Blume–Capel model on the rectangular lattice, with J₁, J₂, J₃, J₄, h and D

The infinite rectangular lattice consists of the integer points (x, y), with metric R² = x² + 2y². Each site has a spin S = 0 or ±1, and H = Σ J SᵢSⱼ + Σ D Sᵢ² − Σ h Sᵢ, counting each pair once, with couplings labelled by symmetry class.

class | R² | example | pairs per site
1 | 1 | (0,0) to (1,0) | 1
2 | 2 | (0,0) to (0,1) | 1
3 | 3 | (0,0) to (1,1) | 2
4 | 4 | (0,0) to (2,0) | 1

Bound the ground-state energy per site, E₀, for (J₁, J₂, J₃, J₄, h, D) = (10, 6, −6, 10, 24, 13), (−5, −5, 1, 3, 1, 6), (5, 1, 3, 2, 12, 6), (10, 6, 3, 4, 5, 2), (4, 1, 1, 1, 16, 1), (10, 2, 1, −3, 28, 4) and (12, 4, 3, −1, 25, 6).

With spatial averages M = ⟨S⟩, Q = ⟨S²⟩ and C = ⟨SᵢSⱼ⟩, the energy per site is E = J₁C₁ + J₂C₂ + 2J₃C₃ + J₄C₄ − hM + DQ. An inequality that holds in every state of a small cluster can be averaged over all the cluster's symmetry images. That makes it a linear constraint on these moments in any configuration, periodic or not. Below, a, b, c, … are the values on a cluster's sites, in order, and brackets give the classes of their pairs. Each step adds a constraint that the last optimum violates, and minimizes E again. The steps were picked from a wider search, with the final certificate known.

For (10, 6, −6, 10, 24, 13), E = −24M + 13Q + 10C₁ + 6C₂ − 12C₃ + 10C₄. Term by term, E ≥ −62 at the moments (M, Q, C₁, C₂, C₃, C₄) = (1, 0, −1, −1, 1, −1).
On the site a (0,0), the integer N = a has ⟨N⟩ = M and ⟨N²⟩ = Q, so N(N−1) ≥ 0 gives L₁ = −M + Q ≥ 0. It was −1 at the last optimum; now linear programming gives E ≥ −49 at (1, 1, −1, −1, 1, −1).
On (0,0), (2,0) [in class 4], (a+b)(a+b−1) ≥ 0 gives L₂ = −M + Q + C₄ ≥ 0. It was −1; now E ≥ −39 at (1, 1, −1, −1, 1, 0).
On (0,0), (1,0) [in class 1], (a+b)(a+b−1) ≥ 0 gives L₃ = −M + Q + C₁ ≥ 0. It was −1; now E ≥ −29 at (1, 1, 0, −1, 1, 0).
On (0,0), (0,1) [in class 2], (a+b)(a+b−1) ≥ 0 gives L₄ = −M + Q + C₂ ≥ 0. It was −1; now E ≥ −25 at (0, 1, −1, −1, 1, −1).
On the triangle a (0,0), b (2,0), c (1,1) [ac, bc in class 3; ab in 4], (a+b−c)(a+b−c−1) ≥ 0 gives L₅ = −M + 3Q − 4C₃ + 2C₄ ≥ 0. It was −3; now E ≥ −17 at (1, 1, 0, 0, 1/2, 0).
On the sites of L₄, −a − b + ab ≥ −1 in all 3² states, so L₆ = 1 − 2M + C₂ ≥ 0. It was −1; now E ≥ −16 at (0, 1, −1, −1, 1/4, −1).
On (0,0), (1,0), (2,0) [ab, bc in 1; ac in 4], (a+b+c)(a+b+c−1) ≥ 0 gives L₇ = −3M + 3Q + 4C₁ + 2C₄ ≥ 0. It was −3; now E ≥ −11 at (1, 1, 0, 1, 1/2, 0).
On the sites of L₇, −3a − 5b − 3c + a² + 3b² + c² + 4ab + 2ac + 4bc ≥ −2 in all 3³ states, so L₈ = 2 − 11M + 5Q + 8C₁ + 2C₄ ≥ 0. It was −4; now E ≥ −10 at (0, 1, −1, −1, 1, 1/2).
On the sites of L₅, ab − ac − bc ≥ −1 in all 3³ states, so L₉ = 1 − 2C₃ + C₄ ≥ 0. It was −1/2; now E ≥ −9 at (2/5, 4/5, −1/10, −1/5, 3/10, −2/5).
The certificate is E + 9 = 2L₅ + 6L₆ + (3/2)L₇ + (1/2)L₈ + 2L₉, in which no term is negative. From above, a search of periodic cells suggests S = −1 where x + 4y ≡ 0, 3 mod 8; S = 0 for 5, 6; otherwise S = +1 (8-site cell). Per cell SᵢSⱼ sums to −3 over 8, −4 over 8, 8 over 16 and 0 over 8 pairs, and the moments are (1/4, 3/4, −3/8, −1/2, 1/2, 0), so E₀ = −9.
Relative to the ordering energy (a uniformly random configuration’s energy minus this one’s), 26/3 + 9 = 53/3, the gap went 300%, 226%, 170%, 113%, 91%, 45%, 40%, 11%, 5.7%, 0, and dropping one constraint reopens it to 7.1% (L₅), 17% (L₆), 4.2% (L₇), 11% (L₈) or 5.7% (L₉). The simpler choice of S = −1 where 2x + 3y ≡ 0 mod 6; S = 0 for 1, 5; otherwise S = +1 (6-site cell) has moments (1/3, 2/3, −1/6, −1/3, 1/3, −1/6), so the certificate's nonzero term is L₉ = 1/6, and it lies 2·(1/6) = 1/3 above the lower bound.

For (−5, −5, 1, 3, 1, 6), E = −M + 6Q − 5C₁ − 5C₂ + 2C₃ + 3C₄. With L₁ to L₉, E ≥ −14 at (−1, 0, 1, 1, −1, −1).
On the sites of L₄, (a−b)(a−b−1) ≥ 0 gives L₁₀ = Q − C₂ ≥ 0. It was −1; now E ≥ −9 at (0, 1, 1, 1, −1, −1).
On the sites of L₇, −ab + ac − bc ≥ −1 in all 3³ states, so L₁₁ = 1 − 2C₁ + C₄ ≥ 0. It was −2; now E ≥ −9/2 at (1, 1, 1/2, 1, −1, 0).
On (0,0), (1,0), (0,1) [ab in 1; ac in 2; bc in 3], a² + c² − ab − 2ac + bc ≥ 0 in all 3³ states, so L₁₂ = 2Q − C₁ − 2C₂ + C₃ ≥ 0. It was −3/2; now E ≥ −2 at (0, 1, 0, 1, 0, −1).
The certificate is E + 2 = L₂ + (1/4)L₉ + (5/4)L₁₁ + (5/2)L₁₂ + (1/2)(1 + C₄). Take S = −1 where x ≡ 0, 1 mod 4; otherwise S = +1 (4-site cell). Per cell SᵢSⱼ sums to 0 over 4, 4 over 4, 0 over 8 and −4 over 4 pairs, which matches the optimum, so E₀ = −2.
Relative to the ordering energy, 4 + 2 = 6, the gap went 200%, 117%, 42%, 0, and dropping one constraint reopens it to 5.6% (L₂), 42% (L₁₁) or 42% (L₁₂). Dropping just L₉ costs nothing. For general couplings the multipliers are h on L₂, (D − 4J₃ − h)/4 on L₉, (h − 2J₁ − D)/4 on L₁₁, (D − h)/2 on L₁₂, h − J₂ − D on (1 − C₂) and (J₁ + 2J₃ + 2J₄ − 2h)/2 on (1 + C₄). Varying J₂ alone, the proof holds for J₂ ≤ −5.

For (5, 1, 3, 2, 12, 6), E = −12M + 6Q + 5C₁ + C₂ + 6C₃ + 2C₄. With L₁ to L₁₂, E ≥ −83/10 at (29/60, 31/60, 1/10, −1/30, −1, −1/30).
On (0,0), (1,1) [in class 3], (a+b)(a+b−1) ≥ 0 gives L₁₃ = −M + Q + C₃ ≥ 0. It was −29/30; now E ≥ −5 at (0, 1, −1, −1, −1, 1/2).
On the sites of L₇, −a − 2b − c + 2b² + 2ab + ac + 2bc ≥ −1 in all 3³ states, so L₁₄ = 1 − 4M + 2Q + 4C₁ + C₄ ≥ 0. It was −1/2; now E ≥ −19/4 at (0, 1, −3/4, −1, −1, 0).
On the sites of L₅, −3a − 3b − 5c + a² + b² + 3c² + 2ab + 4ac + 4bc ≥ −2 in all 3³ states, so L₁₅ = 2 − 11M + 5Q + 8C₃ + 2C₄ ≥ 0. It was −1; now E ≥ −35/8 at (0, 1, −7/8, −1, −1, 1/2).
On the rectangle a (0,0), b (1,0), c (0,1), d (1,1) [ab, cd in 1; ac, bd in 2; ad, bc in 3], N = a+b+c+d has ⟨N⟩ = 4M and ⟨N²⟩ = 4Q + 4C₁ + 4C₂ + 4C₃, so N(N−1) ≥ 0 gives L₁₆ = −M + Q + C₁ + C₂ + C₃ ≥ 0. It was −15/8; now E ≥ −8/3 at (1/3, 1, −2/3, 2/3, −2/3, 1).
On the sites of L₁₃, −a − b + ab ≥ −1 in all 3² states, so L₁₇ = 1 − 2M + C₃ ≥ 0. It was −1/3; now E ≥ −5/2 at (1/4, 3/4, −1/2, 1/2, −1/2, 1/2).
The certificate is E + 5/2 = (1/2)L₁₃ + L₁₄ + (1/2)L₁₅ + L₁₆ + (1/2)L₁₇. Take S = −1 where x + 2y ≡ 0 mod 4; S = 0 for 2; otherwise S = +1 (4-site cell). Per cell SᵢSⱼ sums to −2 over 4, 2 over 4, −4 over 8 and 2 over 4 pairs, which matches the optimum, so E₀ = −5/2.
Relative to the ordering energy, 4 + 5/2 = 13/2, the gap went 89%, 38%, 35%, 29%, 2.6%, 0, and dropping one constraint reopens it to 0.51% (L₁₃), 7.7% (L₁₄), 7.7% (L₁₅), 29% (L₁₆) or 2.6% (L₁₇). For general couplings the multipliers are 3J₂ + 2h + 2D − 3J₁ − 8J₃ on L₃, (14J₁ − 18J₂ + 36J₃ − 10J₄ − 9h − 5D)/4 on L₁₃, (2J₁ − 2J₂ + 4J₃ − h − D)/2 on L₁₄, (2J₂ + 2J₄ + h + D − 2J₁ − 4J₃)/4 on L₁₅, J₂ on L₁₆ and (2J₁ − 2J₂ + 4J₃ − 6J₄ + h − 3D)/4 on L₁₇. Varying J₂ alone, the proof holds for 1 ≤ J₂ ≤ 10/9.

For (10, 6, 3, 4, 5, 2), E = −5M + 2Q + 10C₁ + 6C₂ + 6C₃ + 4C₄. With L₁ to L₁₇, E ≥ −13 at (−1, 1, −1, −1, 0, −1).
On the sites of L₁₂, (a+b+c)(a+b+c+1) ≥ 0 gives L₁₈ = 3M + 3Q + 2C₁ + 2C₂ + 2C₃ ≥ 0. It was −4; now E ≥ −49/5 at (−1/5, 1, −2/5, −4/5, 0, −1).
On the sites of L₇, (2a+b+2c)(2a+b+2c−1) ≥ 0 gives L₁₉ = −5M + 9Q + 8C₁ + 8C₄ ≥ 0. It was −6/5; now E ≥ −46/5 at (−1/5, 1, −11/20, −4/5, 3/20, −7/10).
On the sites of L₁₂, ab + ac + bc ≥ −1 in all 3³ states, so L₂₀ = 1 + C₁ + C₂ + C₃ ≥ 0. It was −1/5; now E ≥ −17/2 at (0, 1, −3/8, −3/4, 1/8, −3/4).
On the sites of L₇, a² + c² + ab + 2ac + bc ≥ 0 in all 3³ states, so L₂₁ = Q + C₁ + C₄ ≥ 0. It was −1/8; now E ≥ −8 at (0, 1, −1/2, −3/4, 1/4, −1/2).
The certificate is E + 8 = 5L₁₆ + L₂₀ + 4L₂₁ + 7(1 − Q). Take S = −1 where x + 2y ≡ 0, 1 mod 4; otherwise S = +1 (4-site cell). Per cell SᵢSⱼ sums to 0 over 4, −4 over 4, 0 over 8 and −4 over 4 pairs, and the moments are (0, 1, 0, −1, 0, −1), so E₀ = −8.
Relative to the ordering energy, 4/3 + 8 = 28/3, the gap went 54%, 19%, 13%, 5.4%, 0, and dropping one constraint reopens it to 11% (L₁₆), 2.1% (L₂₀) or 5.4% (L₂₁). The simpler choice of S = −1 where x − y ≡ 0 mod 3; otherwise S = +1 (3-site cell) has moments (1/3, 1, −1/3, −1/3, 1/3, −1/3), so the certificate's nonzero terms are L₁₆ = 1/3, L₂₀ = 2/3 and L₂₁ = 1/3, and it lies 5·(1/3) + 2/3 + 4·(1/3) = 11/3 above the lower bound.

For (4, 1, 1, 1, 16, 1), E = −16M + Q + 4C₁ + C₂ + 2C₃ + C₄. With L₁ to L₂₁, E ≥ −10 at (1, 1, 1/4, 1, 1, 1).
On the sites of L₃, −a − b + ab ≥ −1 in all 3² states, so L₂₂ = 1 − 2M + C₁ ≥ 0. It was −3/4; now E ≥ −77/10 at (7/10, 9/10, 2/5, 2/5, 2/5, −1/5).
On the sites of L₂, (a+b−1)(a+b−2) ≥ 0 gives L₂₃ = 1 − 3M + Q + C₄ ≥ 0. It was −2/5; now E ≥ −15/2 at (1/2, 5/6, 0, 0, 0, −1/3).
On the sites of L₂, −a − b + ab ≥ −1 in all 3² states, so L₂₄ = 1 − 2M + C₄ ≥ 0. It was −1/3; now E ≥ −52/7 at (4/7, 4/7, 1/7, 1/7, 1/7, 1/7).
On the sites of L₁₆, N = a+b+c+d has ⟨N⟩ = 4M and ⟨N²⟩ = 4Q + 4C₁ + 4C₂ + 4C₃, so (N−2)(N−3) ≥ 0 gives L₂₅ = 3 − 10M + 2Q + 2C₁ + 2C₂ + 2C₃ ≥ 0. It was −5/7; now E ≥ −29/4 at (3/4, 3/4, 1/2, 1/2, 1/2, 1/2).
The certificate is E + 29/4 = (1/2)L₁ + (1/2)L₆ + (3/2)L₁₇ + (7/2)L₂₂ + L₂₄ + (1/4)L₂₅. Take S = 0 where x + 2y ≡ 0 mod 4; otherwise S = +1 (4-site cell). Per cell SᵢSⱼ sums to 2 over 4, 2 over 4, 4 over 8 and 2 over 4 pairs, which matches the optimum, so E₀ = −29/4.
Relative to the ordering energy, 2/3 + 29/4 = 95/12, the gap went 35%, 5.7%, 3.2%, 2.3%, 0, and dropping one constraint reopens it to 3.2% (L₆), 6.9% (L₁₇), 26% (L₂₂), 3.2% (L₂₄) or 2.3% (L₂₅). Dropping just L₁ costs nothing. As M = 3/4 − (1/2)L₁ − (1/2)L₆ − (1/2)L₁₇ − (1/2)L₂₂ + (1/4)L₂₅, any configuration within ε of E₀ has 3/4 − ε ≤ M ≤ 3/4 + ε.

For (10, 2, 1, −3, 28, 4), E = −28M + 4Q + 10C₁ + 2C₂ + 2C₃ − 3C₄. With L₁ to L₂₅, E ≥ −14 at (3/4, 3/4, 1/2, 1/2, 1/2, 1).
On the sites of L₂, (a−b)(a−b−1) ≥ 0 gives L₂₆ = Q − C₄ ≥ 0. It was −1/4; now E ≥ −53/4 at (3/4, 3/4, 1/2, 1/2, 1/2, 3/4).
The certificate is E + 53/4 = (1/2)L₁ + (3/2)L₆ + (3/2)L₁₇ + (19/2)L₂₂ + (1/4)L₂₅ + 3L₂₆. Take S = 0 where 2x + y ≡ 0 mod 4; otherwise S = +1 (4-site cell). Per cell SᵢSⱼ sums to 2 over 4, 2 over 4, 4 over 8 and 3 over 4 pairs, which matches the optimum, so E₀ = −53/4.
Relative to the ordering energy, 8/3 + 53/4 = 191/12, the gap went 4.7%, 0, and dropping one constraint reopens it to 0.31% (L₁), 4.7% (L₆), 3.5% (L₁₇), 39% (L₂₂), 1.6% (L₂₅) or 4.7% (L₂₆). As C₁ = 1/2 − L₁ − L₆ − L₁₇ + (1/2)L₂₅, any configuration within ε of E₀ has 1/2 − 2ε ≤ C₁ ≤ 1/2 + 2ε.

For (12, 4, 3, −1, 25, 6), E = −25M + 6Q + 12C₁ + 4C₂ + 6C₃ − C₄. With L₁ to L₂₆, E ≥ −39/4 at (3/8, 5/8, −1/4, 1/4, −1/4, 5/8).
On the sites of L₁₆, N = a+b+c+d has ⟨N⟩ = 4M and ⟨N²⟩ = 4Q + 4C₁ + 4C₂ + 4C₃, so (N−1)(N−2) ≥ 0 gives L₂₇ = 1 − 6M + 2Q + 2C₁ + 2C₂ + 2C₃ ≥ 0. It was −1/2; now E ≥ −19/2 at (1/4, 3/4, −1/2, 1/2, −1/2, 3/4).
The certificate is E + 19/2 = L₃ + 3L₁₆ + 2L₁₇ + 7L₂₂ + L₂₆ + (1/2)L₂₇. Take S = −1 at (0,0); S = 0 at (0,1); otherwise S = +1, with periods (2,0), (0,2) (4-site cell). Per cell SᵢSⱼ sums to −2 over 4, 2 over 4, −4 over 8 and 3 over 4 pairs, which matches the optimum, so E₀ = −19/2.
Relative to the ordering energy, 4 + 19/2 = 27/2, the gap went 1.9%, 0, and dropping one constraint reopens it to 5.6% (L₁₆), 1.9% (L₁₇), 14% (L₂₂), 1.9% (L₂₆) or 1.9% (L₂₇). Dropping just L₃ costs nothing. For general couplings the multipliers are J₄ + D − J₂ on L₃, (2J₁ + 4J₃ − J₄ − h − D)/2 on L₁₆, 2J₃ − J₂ on L₁₇, J₁ − J₄ − D on L₂₂, −J₄ on L₂₆ and (2J₂ + J₄ + h + D − 2J₁ − 4J₃)/4 on L₂₇. Varying h alone, the proof holds for 23 ≤ h ≤ 31. Below 23 the structure is beaten by S = −1 where x ≡ 0 mod 2; otherwise S = +1 (2-site cell), with moments (0, 1, −1, 1, −1, 1). Above 31 it is beaten by S = +1 where x ≡ 0 mod 2; otherwise S = 0 (2-site cell), with moments (1/2, 1/2, 0, 1/2, 0, 1/2).

The searches whose results were kept took 0.3 s.